Casimir bounds for a Heisenberg magnet on an open ladder of three rungs

Site i has spin sᵢ and spin vector Sᵢ (ħ = 1). Enclose the lowest eigenvalue E₀ of
  (a) H = S₁·S₂ + S₁·S₃ + S₂·S₄ + S₃·S₄ + S₃·S₅ + S₄·S₆ + S₅·S₆, with all spins 1
  (b) H = 2S₁·S₂ + 2S₁·S₃ + 2S₂·S₄ + 3S₃·S₄ + 2S₃·S₅ + 2S₄·S₆ + 3S₅·S₆, with all spins 1/2
  (c) H = S₁·S₂ + 2S₁·S₃ + 2S₂·S₄ + S₃·S₄ + 2S₃·S₅ + 2S₄·S₆ + S₅·S₆, with all spins 1

Bounds are rounded outwards (lower ones down, upper ones up). Percentages come from the rounded numbers as printed.

(a) Giving each term its own lowest eigenvalue, E₀ ≥ −14. Larger blocks can do better, and the addition of angular momenta solves some of them.

If the spins of two groups of sites add up to p ≥ q, the scalar product of their spin vectors is at least −q(p + 1). Allowing stars (a site with some of its neighbours), write H as the sum of the left sides in
  S₁·(S₂ + S₃) ≥ −1·3 = −3
  S₄·(S₂ + S₃ + S₆) ≥ −1·4 = −4
  S₅·(S₃ + S₆) ≥ −3
So E₀ ≥ −10. Allowing bipartite blocks (two groups with every bond between them) gains nothing.

For an upper bound, take the state with
  S₂ + S₃ + S₆ (spin 3) and S₁ + S₄ + S₅ (spin 3) coupled to spin 0, with scalar product −12
In a group of sites at its largest spin p, Sᵢ acts as sᵢ/p times the group's spin, and an inner bond gives sᵢsⱼ. This gives ⟨H⟩ = −4/3 − 4/3 − 4/3 − 4/3 − 4/3 − 4/3 − 4/3 = −28/3 ≤ −9.3333.

Hence −10 ≤ E₀ ≤ −9.3333, a gap of 7.1% of the trial energy's depth below the spectrum's mean (at 0). Numerically (uncertified) E₀ ≈ −9.6980, so the upper bound has 55% of the slack.

(b) Term by term, E₀ ≥ −12.

Allowing stars, write H as the sum of the left sides in
  S₁·S₂ ≥ −(1/2)·(3/2) = −3/4
  2S₅·S₆ ≥ −2·(1/2)·(3/2) = −3/2
  S₁·(S₂ + S₃) ≥ −(1/2)·2 = −1
  S₃·(S₁ + S₄ + S₅) ≥ −(1/2)·(5/2) = −5/4
  2S₄·(S₂ + S₃ + S₆) ≥ −2·(1/2)·(5/2) = −5/2
  S₅·(S₃ + S₆) ≥ −1
The shared terms add up: 1 + 1 = 2 for S₁·S₂, S₁·S₃, S₃·S₅; 2 + 1 = 3 for S₅·S₆; 1 + 2 = 3 for S₃·S₄. So E₀ ≥ −8. Allowing bipartite blocks gains nothing.

For an upper bound, take 5a + 4b + 3c, where a = (1,2)(3,4)(5,6), b = (1,3)(2,4)(5,6), c = (1,2)(3,5)(4,6) are products of singlets (↑↓ − ↓↑)/√2. Between two of them, Sᵢ·Sⱼ is −3/4 or 3/4 times the overlap if their bonds link i to j in an odd or even number of steps, and otherwise 0. So
  ⟨a|H|a⟩ = (3/4)(−2 − 3 − 3) = −6
  ⟨a|b⟩ = 1/2, ⟨a|H|b⟩ = (3/8)(−2 − 2 − 2 − 3 − 3) = −9/2
  ⟨a|c⟩ = 1/2, ⟨a|H|c⟩ = (3/8)(−2 − 3 − 2 − 2 − 3) = −9/2
  ⟨b|H|b⟩ = (3/4)(−2 − 2 − 3) = −21/4
  ⟨b|c⟩ = 1/4, ⟨b|H|c⟩ = (3/16)(−2 − 2 − 2 − 3 − 2 − 2 − 3) = −3
  ⟨c|H|c⟩ = (3/4)(−2 − 2 − 2) = −9/2
and ⟨H⟩ = [25·(−6) + 40·(−9/2) + 30·(−9/2) + 16·(−21/4) + 24·(−3) + 9·(−9/2)]/[25 + 40·(1/2) + 30·(1/2) + 16 + 24·(1/4) + 9] = −189/26 ≤ −7.2692.

Hence −8 ≤ E₀ ≤ −7.2692, a gap of 10% of the trial energy's depth below the spectrum's mean (at 0). Numerically E₀ ≈ −7.3411, so the lower bound has 90% of the slack.

(c) Term by term, E₀ ≥ −22.

Allowing stars, write H as the sum of the left sides in
  S₂·(S₁ + S₄) ≥ −1·3 = −3
  2S₃·(S₁ + S₅) ≥ −2·1·3 = −6
  S₄·(S₂ + S₃ + S₆) ≥ −1·4 = −4
  S₆·(S₄ + S₅) ≥ −3
Here 1 + 1 = 2 for S₂·S₄, S₄·S₆. So E₀ ≥ −16. Allowing bipartite blocks gains nothing.

For an upper bound, take the state with
  S₁ + S₄ + S₅ (spin 3) and S₂ + S₃ + S₆ (spin 3) coupled to spin 0, with scalar product −12
This gives ⟨H⟩ = −4/3 + 2·(−4/3) + 2·(−4/3) − 4/3 + 2·(−4/3) + 2·(−4/3) − 4/3 = −44/3 ≤ −14.6666.

Hence −16 ≤ E₀ ≤ −14.6666, a gap of 9.1% of the trial energy's depth below the spectrum's mean (at 0). Numerically E₀ ≈ −15.2923, so the lower bound has 53% of the slack.